A moment bootstrap for the ionic Hubbard model on the simple cubic lattice at n = 9/8

Spin-½ electrons move on an infinite three-dimensional lattice with sites A and B in each cell. Each cell's bonds, with the far end's cell offset in brackets, are A–B, B–A(1,0,0), B–A(0,1,0), B–A(0,0,1), B–A(0,1,1), A–B(1,−1,−1). Each site has six bonds.

  H = −Σ_bonds t T_ij + Σ_sites [U d_i + ε n_i],

with T_ij = Σ_σ (c†_iσ c_jσ + h.c.), n_i = n_i↑ + n_i↓ and d_i = n_i↑ n_i↓. Here t = 1 and U = 8; ε = 1 on A; ε = −1 on B. There are n = 9/8 electrons per site, or 9/4 per cell, and e is the ground-state energy per site. Which families of operators raise the lower bound on e most?

Bounds on e are rounded outwards (lower ones down, upper ones up). Gaps and percentages come from the rounded bounds.

For any operators O_a, the matrix ⟨O_a† O_b⟩ is positive semidefinite. The expectation values (moments) of a ground state averaged over the symmetries of H obey this. So the least energy of all symmetric moments that do, and that have the given density, is a lower bound, which a sum of squares certifies. Sites are named by position, so B100 is site B of cell (1,0,0). The equations of motion
  [c↑(A111), H] = −[c↑(B011) + c↑(B100) + c↑(B101) + c↑(B110) + c↑(B111) + c↑(B200)] + c↑(A111) + 8 n↓(A111) c↑(A111),
  [c↑(B100), H] = −[c↑(A011) + c↑(A100) + c↑(B100) + c↑(A101) + c↑(A110) + c↑(A111) + c↑(A200)] + 8 n↓(B100) c↑(B100)
suggest which O to try.

Positive density matrices on single bonds, kept throughout, give e ≥ −3.0347. At that optimum the amplitudes g = ⟨c†_i↑ c_j↑⟩ around site A have Σg² = 6 × 0.4167² ≈ 1.042, above Pauli's limit ⟨n↑⟩(1 − ⟨n↑⟩) = 0.521 × 0.479 ≈ 0.250. Operators are taken from windows: those of radius 0 to 2, counted in bonds, around the sites A000 B000 hold 2, 12 and 38 sites. Taking as O every c_i and c†_i in the largest window gives −1.1493. That optimum has Σg² = 6 × 0.180² ≈ 0.194. The site is empty, spin up, spin down or doubly occupied with probabilities 0.017, 0.4685, 0.4685 and 0.046, for which Cauchy–Schwarz allows 0.4685(√0.017 + √0.046)² ≈ 0.056, so no state has these moments. Adding b_iσ = (2n_i,−σ − 1)c_iσ gives −0.3980. With windows of radius 0, 1 and 2 this bound is −3.0347, −0.5197 and −0.3980.

Upper bounds come from trial states. Uncorrelated sites, filled at random so as to minimize just the on-site terms, have energy 0.875. A Hartree–Fock state (local spins up to 0.40, a net spin of 0.06 per site) gives e ≤ 0.1216. Separate rods holding 2/3 of the bonds, in matrix-product states of bond dimension 50, give e ≤ 0.2511. A gap is the distance from a lower bound to 0.1216, relative to the energy 0.875 − 0.1216 = 0.7534 gained over the uncorrelated sites.

Each round now tries every remaining family and keeps the best. One-site operators fill the window of radius 2, and the others that of radius 1, which has 15 bonds. Here a pair i, j is a bond; l is two bonds from i; ñ_i = n_i − 1; S is the spin. Adjoints and all spin components are included. The 4-site ρ is the density matrix of the sites A011 B011 B100 A111. A ground state also has ⟨[H, O]⟩ = 0, which is tried for number-conserving O of low degree whose equation needs no new moments. Trials above a size limit were skipped. Each entry is the rise of the rounded lower bound, in percent of the distance 0.5196 from −0.3980 to the upper bound, and 0 stands for anything under 0.05.
family | new moments at first | round 1 | round 2 | round 3 | round 4
{n_i, n_i², S_i, c†_i c_j} | 203 | 0 | 0 | 0 | 0
{c_i c_i, c_i c_j} | 68 | 0 | 0 | 0 | 0
ñ_i c_j | 141 | 1.5 | 1.4 | 1.2 | not tried
S_i c_j | 168 | 8.1 | kept | kept | kept
c†_i c_j c_j | 141 | 0.1 | 0.2 | 0.2 | 0.1
S_i S_j | 31 | 0 | 0 | 0 | 0
S_i b_j | 168 | 0.7 | 1.7 | 2.8 | kept
S_i c_l | 452 | 2.6 | 3.6 | kept | kept
4-site ρ | 288 | 0 | 0.4 | 0.1 | 0.6
⟨[H, O]⟩ = 0 | 0 | 1.1 | 0.1 | 0.1 | 0

In the ladder each row adds to those above it. The last columns are some uncertified means at one optimum. Sums and limits use their unrounded values.
added | moments | largest matrix | seconds for this solve alone | lower bound | gap | d_i on A | n_i on A | d_i on B | T_ij | S_i·S_j | Σg² | its Cauchy–Schwarz limit
bonds only | 14 | 4 | <0.1 | −3.0347 | 419% | 0.205 | 1.043 | 0.307 | 1.667 | −0.366 | 1.042 | 0.231
c_i | 34 | 38 | <0.1 | −1.1493 | 169% | 0.046 | 1.028 | 0.230 | 0.719 | −0.543 | 0.194 | 0.056
b_i | 82 | 76 | 0.2 | −0.3980 | 69% | 0.141 | 1.072 | 0.210 | 0.584 | −0.271 | 0.128 | 0.161
S_i c_j | 250 | 106 | 0.4 | −0.3557 | 63% | 0.128 | 1.043 | 0.243 | 0.586 | −0.143 | 0.129 | 0.166
S_i c_l | 839 | 166 | 5 | −0.3371 | 61% | 0.127 | 1.038 | 0.250 | 0.586 | −0.110 | 0.129 | 0.168
S_i b_j | 1267 | 196 | 11 | −0.3228 | 59% | 0.128 | 1.035 | 0.254 | 0.587 | −0.110 | 0.129 | 0.171
4-site ρ | 1505 | 196 | 15 | −0.3196 | 59% | 0.128 | 1.035 | 0.254 | 0.586 | −0.107 | 0.129 | 0.171
A spin with six neighbours has Σ_j S_i·S_j ≥ −2. In the row 'b_i', site A holds a spin with probability 0.790, which allows −1.580, yet the sum is −1.624. The later rows respect this to 0.01 at that site.

From the bound −0.3196 after round 4, leaving out c_i costs 0.4136; b_i costs 0.3096; S_i c_j costs 0.0473; S_i c_l costs 0.0242; S_i b_j costs 0.0169; 4-site ρ costs 0.0032.

The gap 0.4412 of the best bound splits among the terms of H by the difference of their uncertified means:
term | coefficient per site | mean in the bound | in the best trial state | part of the gap
d_i on A | 4 | 0.1284 | 0.0738 | −0.218
n_i on A | 0.5 | 1.0354 | 0.9711 | −0.032
d_i on B | 4 | 0.2538 | 0.3319 | 0.312
n_i on B | −0.5 | 1.2146 | 1.2789 | −0.032
T_ij | −3 | 0.5862 | 0.4491 | 0.411

Result: −0.3196 ≤ e ≤ 0.1216, a gap of 59%.